Proving Temple's hypothesis for ¹A₁, ³A₁ and ³B₂ in HeH₄⁴⁺ (trigonal bipyramid, R = 2 bohr)

Two electrons move in the continuum around fixed nuclei: H(1) and H(2) are the poles of a trigonal bipyramid with every edge R, and He, H(3) and H(4) go round its equator, where R = 2. In atomic units Ĥ = h₁ + h₂ + 1/r₁₂, with h = −∇²/2 − 1/r_H(1) − 1/r_H(2) − 2/r_He − 1/r_H(3) − 1/r_H(4). Energies omit the nuclear repulsion, 5·1/2 + 4·2/2 + 1/3.266 ≈ 6.806. The point group is C2v, with H(1) at (0, 1.63, −0.19), He at (0, 0, 0.96) and H(3) at (1.00, 0, −0.77) and the others placed by symmetry. In each of the sectors ¹A₁ (totally symmetric), ³A₁ and ³B₂ (transforming like y), the levels are E₀ ≤ E₁ ≤ …, with each multiplet counted once. How much repulsion must a bound on E₁ keep for Temple's inequality to bound E₀?

Bounds are rounded outwards (lower ones and ρ down, upper ones up). Gaps and widths come from the printed numbers, and the gaps are rounded up.

For a normalized ψ of K symmetrized correlated Gaussians, λ = ⟨Ĥ⟩ is an upper bound and r = (Ĥ − λ)ψ is the residual. If λ < ρ ≤ E₁, then (Ĥ − E₀)(Ĥ − ρ) ≥ 0, which gives Temple's E₀ ≥ λ − ‖r‖²/(ρ − λ). Even with half its kinetic energy, h is certified to stay above −6.8. So with T the electrons' kinetic energy and any s > 0, Ĥ + c ≥ (T + s)/2 for c = 13.6 + s/2. Dividing the product by Ĥ + c discounts the residual's short wavelengths, and gives the weighted bound E₀ ≥ λ − μ(ρ + c)/(ρ − λ) for a certified μ ≥ 2⟨r|(T + s)⁻¹|r⟩. Both norms are rounded up far enough to cover the rounding of λ.

The states of h below −0.81 are counted by the eigenvalues above 1 of its Birman–Schwinger kernel. Expanding that in 1925 Sturmians, with a bound on the rest, shows that eigenvalue number 30 is at most 0.974, so there are only 29: 12×a₁ + 7×b₂ + 7×b₁ + 3×a₂. Gaussian orbitals |i⟩ approximate those, and 2×b₂ + 4×a₁ + b₁ + a₂ more, marked °, allow for correlation. Bounds on their residuals prove h ≥ Σ eᵢ|i⟩⟨i| − 0.81(1 − P), where P projects on all 37. These are the main ones used below, with their radius about the centre of charge, their mean inverse distance from each kind of centre (which shows where they sit) and their e:

orbital | √⟨r²⟩ | ⟨1/r_H(1)⟩ | ⟨1/r_He⟩ | ⟨1/r_H(3)⟩ | e
1a₁ | 1.17 | 0.54 | 1.83 | 0.57 | −4.087
2a₁ | 1.48 | 0.58 | 0.88 | 0.82 | −3.056
1b₂ | 1.75 | 0.81 | 0.59 | 0.53 | −2.719
3a₁ | 2.1 | 0.76 | 0.52 | 0.56 | −2.151
4a₁ | 2.4 | 0.42 | 0.59 | 0.48 | −1.852
2b₂ | 2.3 | 0.50 | 0.58 | 0.44 | −1.748
5a₁ | 2.3 | 0.44 | 0.54 | 0.53 | −1.731
6a₁ | 3.0 | 0.36 | 0.49 | 0.41 | −1.492
3b₂ | 3.3 | 0.41 | 0.39 | 0.35 | −1.398
8a₁ | 3.8 | 0.34 | 0.34 | 0.33 | −1.132
6b₂ | 4.3 | 0.29 | 0.32 | 0.28 | −1.003
12a₁ | 5.1 | 0.24 | 0.30 | 0.25 | −0.896
14a₁° | 3.0 | 0.60 | 0.86 | 0.58 | −0.562
9b₂° | 3.2 | 0.45 | 0.71 | 0.45 | −0.488
16a₁° | 3.0 | 0.48 | 1.29 | 0.46 | −0.339

Without repulsion a configuration has its bare energy, the sum of its e. A state with an electron outside P is only known to lie above −4.087 − 0.81 = −4.897, a ceiling on every bound from these orbitals. Bazley's projection restores part of the repulsion: by Cauchy–Schwarz, 1/r₁₂ is at least the operator that is (Q r₁₂ Q)⁻¹ on a set Q of configurations and 0 elsewhere, so that replacement lowers every level. A bound is set either by an eigenvalue of the matrix inside Q or by something left outside. Q starts from the lowest two configurations. Each later step adds the lowest one outside if that holds the bound down, and otherwise the one that gains most at that step. The first few give a certificate: with their bare energies D on a diagonal and a rounded matrix M ≥ Q r₁₂ Q, completing squares in D + M⁻¹ − x leaves as many negative ones as there are eigenvalues below x. That is done with the exact M⁻¹ and shown rounded, without terms under 0.0005, and rounding M and x can leave it a little below the table's row for the same configurations. The conclusions use each table's last row, and not these short certificates. Each table also shows how far below λ the two bounds on E₀ fall with that ρ, rounded up.

¹A₁ has 16·17/2 (a₁⊗a₁) + 9·10/2 (b₂⊗b₂) + 8·9/2 (b₁⊗b₁) + 4·5/2 (a₂⊗a₂) = 227 configurations. With K = 128 (61 s), λ = −7.198343, ‖r‖² = 0.161, s = 2, c = 14.6 and μ = 3.09×10⁻⁵.

added to Q | its bare energy | ρ set by | ρ | ρ − λ | Temple gap | weighted gap
nothing |  | 1a₁ 2a₁ | −7.143 | 0.055343 | 2.91 | 0.004164
(1a₁)² | −4.087 − 4.087 = −8.174 | 1a₁ 2a₁ | −7.143 | 0.055343 | 2.91 | 0.004164
1a₁ 2a₁ | −4.087 − 3.056 = −7.143 | Q's matrix | −6.472 | 0.726343 | 0.222 | 0.000346
1a₁ 5a₁ | −4.087 − 1.731 = −5.818 | Q's matrix | −6.460 | 0.738343 | 0.219 | 0.000341
1a₁ 6a₁ | −4.087 − 1.492 = −5.579 | Q's matrix | −6.449 | 0.749343 | 0.215 | 0.000337
1a₁ 16a₁° | −4.087 − 0.339 = −4.426 | Q's matrix | −6.444 | 0.754343 | 0.214 | 0.000335
1a₁ 12a₁ | −4.087 − 0.896 = −4.983 | Q's matrix | −6.438 | 0.760343 | 0.212 | 0.000332
all 227 |  | Q's matrix | −6.377 | 0.821343 | 0.197 | 0.000310

Dropping the repulsion already gives ρ > λ. For the first three, with x = −6.461:

rows of M | rows of M⁻¹, to four decimals | diagonal of D + M⁻¹ − x
1.201  −0.339  −0.074 | 0.8886  0.1879  0.0477 | −0.8244
−0.339  1.678  −0.294 | 0.1879  0.6480  0.0805 | −0.0340
−0.074  −0.294  2.539 | 0.0477  0.0805  0.4046 | 1.0476

The quadratic form is about 1.048(v₃ + 0.045v₁ + 0.077v₂)² − 0.827(v₁ − 0.223v₂)² + 0.0009v₂². Outside Q nothing is below 1a₁ 3a₁ at −6.238, so E₁ ≥ −6.461, against the table's −6.460.

³A₁ has 16·15/2 (a₁⊗a₁) + 9·8/2 (b₂⊗b₂) + 8·7/2 (b₁⊗b₁) + 4·3/2 (a₂⊗a₂) = 190 configurations. With K = 128 (62 s), λ = −6.604767, ‖r‖² = 0.173, s = 2, c = 14.6 and μ = 4.40×10⁻⁵.

added to Q | its bare energy | ρ set by | ρ | ρ − λ | Temple gap | weighted gap
nothing |  | 1a₁ 3a₁ | −6.238 | 0.366767 | 0.472 | 0.001004
1a₁ 2a₁ | −4.087 − 3.056 = −7.143 | 1a₁ 3a₁ | −6.238 | 0.366767 | 0.472 | 0.001004
1a₁ 3a₁ | −4.087 − 2.151 = −6.238 | 1a₁ 4a₁ | −5.939 | 0.665767 | 0.260 | 0.000573
1a₁ 4a₁ | −4.087 − 1.852 = −5.939 | 1a₁ 5a₁ | −5.818 | 0.786767 | 0.220 | 0.000492
1a₁ 5a₁ | −4.087 − 1.731 = −5.818 | Q's matrix | −5.802 | 0.802767 | 0.216 | 0.000483
1a₁ 8a₁ | −4.087 − 1.132 = −5.219 | Q's matrix | −5.795 | 0.809767 | 0.214 | 0.000479
1a₁ 14a₁° | −4.087 − 0.562 = −4.649 | Q's matrix | −5.791 | 0.813767 | 0.213 | 0.000477
all 190 |  | Q's matrix | −5.775 | 0.829767 | 0.209 | 0.000468

Dropping the repulsion already gives ρ > λ. For the first three, with x = −5.804:

rows of M | rows of M⁻¹, to four decimals | diagonal of D + M⁻¹ − x
2.05  0.00  −0.23 | 0.4931  −0.0002  0.0473 | −0.8459
0.00  2.30  0.01 | −0.0002  0.4348  −0.0018 | 0.0008
−0.23  0.01  2.40 | 0.0473  −0.0018  0.4212 | 0.2862

The quadratic form is about −0.846(v₁ − 0.056v₃)² + 0.289(v₃ − 0.006v₂)² + 0.0008v₂². Outside Q nothing is below 1a₁ 5a₁ at −5.818, so E₁ ≥ −5.818.

³B₂ has 16·9 (a₁⊗b₂) + 8·4 (b₁⊗a₂) = 176 configurations. With K = 128 (62 s), λ = −6.283285, ‖r‖² = 0.129, s = 5, c = 16.1 and μ = 2.67×10⁻⁵.

added to Q | its bare energy | ρ set by | ρ | ρ − λ | Temple gap | weighted gap
nothing |  | 1a₁ 2b₂ | −5.835 | 0.448285 | 0.288 | 0.000612
1a₁ 1b₂ | −4.087 − 2.719 = −6.806 | 1a₁ 2b₂ | −5.835 | 0.448285 | 0.288 | 0.000612
1a₁ 2b₂ | −4.087 − 1.748 = −5.835 | 2a₁ 1b₂ | −5.775 | 0.508285 | 0.254 | 0.000543
2a₁ 1b₂ | −3.056 − 2.719 = −5.775 | 1a₁ 3b₂ | −5.485 | 0.798285 | 0.162 | 0.000356
1a₁ 3b₂ | −4.087 − 1.398 = −5.485 | Q's matrix | −5.408 | 0.875285 | 0.148 | 0.000327
1a₁ 6b₂ | −4.087 − 1.003 = −5.090 | Q's matrix | −5.402 | 0.881285 | 0.147 | 0.000325
1a₁ 9b₂° | −4.087 − 0.488 = −4.575 | Q's matrix | −5.395 | 0.888285 | 0.146 | 0.000322
all 176 |  | Q's matrix | −5.380 | 0.903285 | 0.143 | 0.000317

Dropping the repulsion already gives ρ > λ. For the first three, with x = −5.411:

rows of M | rows of M⁻¹, to four decimals | diagonal of D + M⁻¹ − x
2.12  −0.22  −0.11 | 0.4776  0.0450  0.0239 | −0.9174
−0.22  2.37  −0.07 | 0.0450  0.4266  0.0149 | 0.0026
−0.11  −0.07  2.33 | 0.0239  0.0149  0.4308 | 0.0668

The quadratic form is about −0.917(v₁ − 0.049v₂ − 0.026v₃)² + 0.0674(v₃ + 0.239v₂)² + 0.0009v₂². Outside Q nothing is below 1a₁ 3b₂ at −5.485, so E₁ ≥ −5.485.

Below, E₀ is enclosed by λ and the smallest gap. Separate Ritz calculations bound E₁ from above. The width of E₀'s enclosure is given relative to the ionization energy (the ion's ground energy, from a separate trial function, less this level's upper bound: −4.086 + 7.198 = 3.112 for ¹A₁, −4.086 + 6.604 = 2.518 for ³A₁, −4.086 + 6.283 = 2.197 for ³B₂).

sector | leading configurations of E₀ → E₁ (uncertified) | E₀ | width | E₁ | E₁ − E₀
¹A₁ | (1a₁)² (88%) → 1a₁ 2a₁ (85%) | [−7.198653, −7.198343] | 0.010% | [−6.377, −6.316] | [0.821, 0.883]
³A₁ | 1a₁ 2a₁ (99%) → 1a₁ 3a₁ (98%) | [−6.605235, −6.604767] | 0.019% | [−5.775, −5.758] | [0.829, 0.848]
³B₂ | 1a₁ 1b₂ (98%) → 1a₁ 2b₂ (86%) | [−6.283602, −6.283285] | 0.014% | [−5.38, −5.364] | [0.903, 0.920]

The second Ritz value of ψ's Gaussians, −6.294 in ¹A₁, −5.738 in ³A₁ and −5.290 in ³B₂, is above E₁ and would be a false ρ. The lowest triplet is ³A₁, as the same methods give ³B₂ ≥ −6.283602, ³B₁ ≥ −6.164 and ³A₂ ≥ −5.329.